The number of promoted electrons in H₂AlF from energy bounds alone

H₂AlF is planar (yz), with Al–F in that order along the twofold axis z. It has Al–H = 1.58 Å, Al–F = 1.67 Å and ∠HAlF = 117°. Ĥ is the Coulomb Hamiltonian of 10 electrons (14 more are frozen) in 9 orbitals: 6a₁² 2b₂² 2b₁² 7a₁² 3b₂² of Hartree–Fock (RHF) in cc-pVDZ, and the span of their 4 most occupied MP2 natural virtuals. Its rounded integrals define a finite-basis problem, not the continuum one. Energies are in mEh, with totals counted from E(RHF) = −342.578 Eh. The Fock levels are 6a₁ −668 (78% on F), 2b₂ −615 (93% on F), 2b₁ −609 (96% on F), 7a₁ −530 (52% on H), 3b₂ −444 (71% on H), 8a₁ 394 (52% on Al), 3b₁ 977, 4b₂ 1022 and 9a₁ 1078. Percentages are uncertified weights of orbitals on sets of like atoms and, below, of vectors in excitations i → a of the RHF determinant (only the largest are listed).

ψ is the lowest of 1408 ¹A₁ states (in C₂v), and A is the number of promoted electrons, the total occupation of the orbitals that RHF leaves empty. Operators are projected on these states. Enclose ⟨A⟩ in ψ from the concavity of the lowest energy of Ĥ + λA, using a sharp floor under the second level and these trial states, found anew at each λ in fixed orbitals: configuration interaction truncated by excitation rank. Bounds are rounded outwards. Widths are taken from the printed bounds; other table entries, intermediate steps and diagnostics use unrounded values.

As exceptions, the worked example's bounds on ⟨A⟩, its δ, each λ* and ratios quoted in the text come from the printed numbers. The Ritz bound U is rounded up, and Temple's L down.

The RHF value is 0. A's spectrum lies between A₋ = 0 and A₊ = 8. With ψ as a trial state, the lowest ¹A₁ level of Ĥ + λA obeys E₀(λ) ≤ E₀(0) + λ⟨A⟩. So ⟨A⟩ is enclosed by a Ritz bound U ≥ E₀(0) and Temple's L = E − σ²/(β − E) ≤ E₀(±λ), where E and σ are a trial state's mean energy and spread. β is the second level (at λ = 0, 87% 7a₁ → 8a₁) rounded down, and is proved by an untimed Cholesky factorization after lifting the lowest state. λ is in mEh.

CISDT (289 functions) has U = −96.5. At λ = 1000, L = −58.59 − 83.876²/(1609 + 58.59) ≈ −62.9, so ⟨A⟩ ≥ (−62.9 + 96.5)/1000 ≈ 0.03. At λ = −200, L = −112.10 − 157.34²/(295 + 112.10) ≈ −173.0, so ⟨A⟩ ≤ (−96.5 + 173.0)/200 ≈ 0.39.
λ | E | σ | β | L | ⟨A⟩
−1000 | −1055.3 | 501 | −1142 | none | –
−500 | −166.3 | 296 | −144 | −4085.5 | ≤ 7.98
−200 | −112.1 | 157 | 295 | −173.0 | ≤ 0.39
−100 | −103.7 | 145 | 424 | −143.7 | ≤ 0.48
−50 | −100.0 | 140 | 484 | −133.7 | ≤ 0.75
0 | −96.6 | 135 | 543 | −125.3 | –
200 | −85.3 | 120 | 767 | −102.2 | ≥ −0.03
500 | −72.7 | 103 | 1089 | −81.9 | ≥ 0.02
1000 | −58.6 | 83.9 | 1609 | −62.9 | ≥ 0.03
2000 | −42.3 | 61.3 | 2631 | −43.7 | ≥ 0.02

Summed over excited states, the uncertified curvature −E₀″(0) is χ = 2×0.109²/1346 (39% 7a₁² → 8a₁²) + 2×0.0999²/1423 (58% 6a₁ 7a₁ → 8a₁²) + 2×0.147²/3285 (5.6% 6a₁ 2b₂ → 4b₂ 9a₁) + 2×0.148²/3303 (9.4% 6a₁ 2b₂ 7a₁ → 3b₁² 4b₂) + … ≈ 0.000125. If the uncertainty δ = U − L(0) = 28.8 and χ stayed constant, ±λ would give a width of 2δ/λ + χλ, which is least, 0.17, at λ* = √(57.6/0.000125) ≈ 680. At the two best λ, though, E − L is 4.2 and 61. Of the actual 0.36, rounding aside, about 80% comes from the errors of L, 14% from curvature and the rest from the error of U. Upper bounds E cannot replace L: doing so at λ = ±100 would claim [0.0606, 0.0707], and miss the true 0.0728.

For each trial space, trying round λ in a range set by λ*, the excitation gap and A's spread, and with the width in units of 0.0728, the distance from RHF's 0 to the uncertified true 0.0728:
trial | dimension | ms each | δ | λ* | best λ tried | lower | upper | width
RHF | 1 | <0.1 | 560 | 3000 | 2000, −200 | A₋ | 5.2 | 71
CISD | 73 | 0.7 | 35 | 750 | 1000, −200 | 0.03 | 0.45 | 5.8
CISDT | 289 | 4 | 29 | 680 | 1000, −200 | 0.03 | 0.39 | 4.9
CISDTQ | 737 | 40 | 1.3 | 140 | 200, −100 | 0.059 | 0.101 | 0.58
CISDTQ5 | 1144 | 160 | 0.39 | 79 | 100, −50 | 0.064 | 0.086 | 0.30
CISDTQ56 | 1357 | 270 | 0.0095 | 12 | ±10 | 0.0712 | 0.0745 | 0.045

From CISDT to CISDTQ56, δ shrinks 3100-fold and the width 110-fold. Every other configuration has A ≥ 1, so the RHF determinant has a weight of at least 0.9255 in ψ. The largest changes of occupation from RHF are 2b₂ −0.017, 2b₁ −0.020, 8a₁ +0.017, 3b₁ +0.020 and 4b₂ +0.019 (uncertified).

Varying Al–F, with new orbitals, CISDTQ56 gives:
Al–F | RHF value | β − U | δ | λ | lower | upper
1.50 Å | 0 | 652 | 0.0078 | ±10 | 0.0671 | 0.0700
1.67 Å | 0 | 643 | 0.0095 | ±10 | 0.0712 | 0.0745
2.00 Å | 0 | 605 | 0.013 | ±10 | 0.0789 | 0.0832
2.30 Å | 0 | 528 | 0.018 | 20, −10 | 0.0856 | 0.0909
2.70 Å | 0 | 405 | 0.024 | 20, −10 | 0.0957 | 0.1028

So ⟨A⟩ rises at each step from 1.50 Å to 2.70 Å.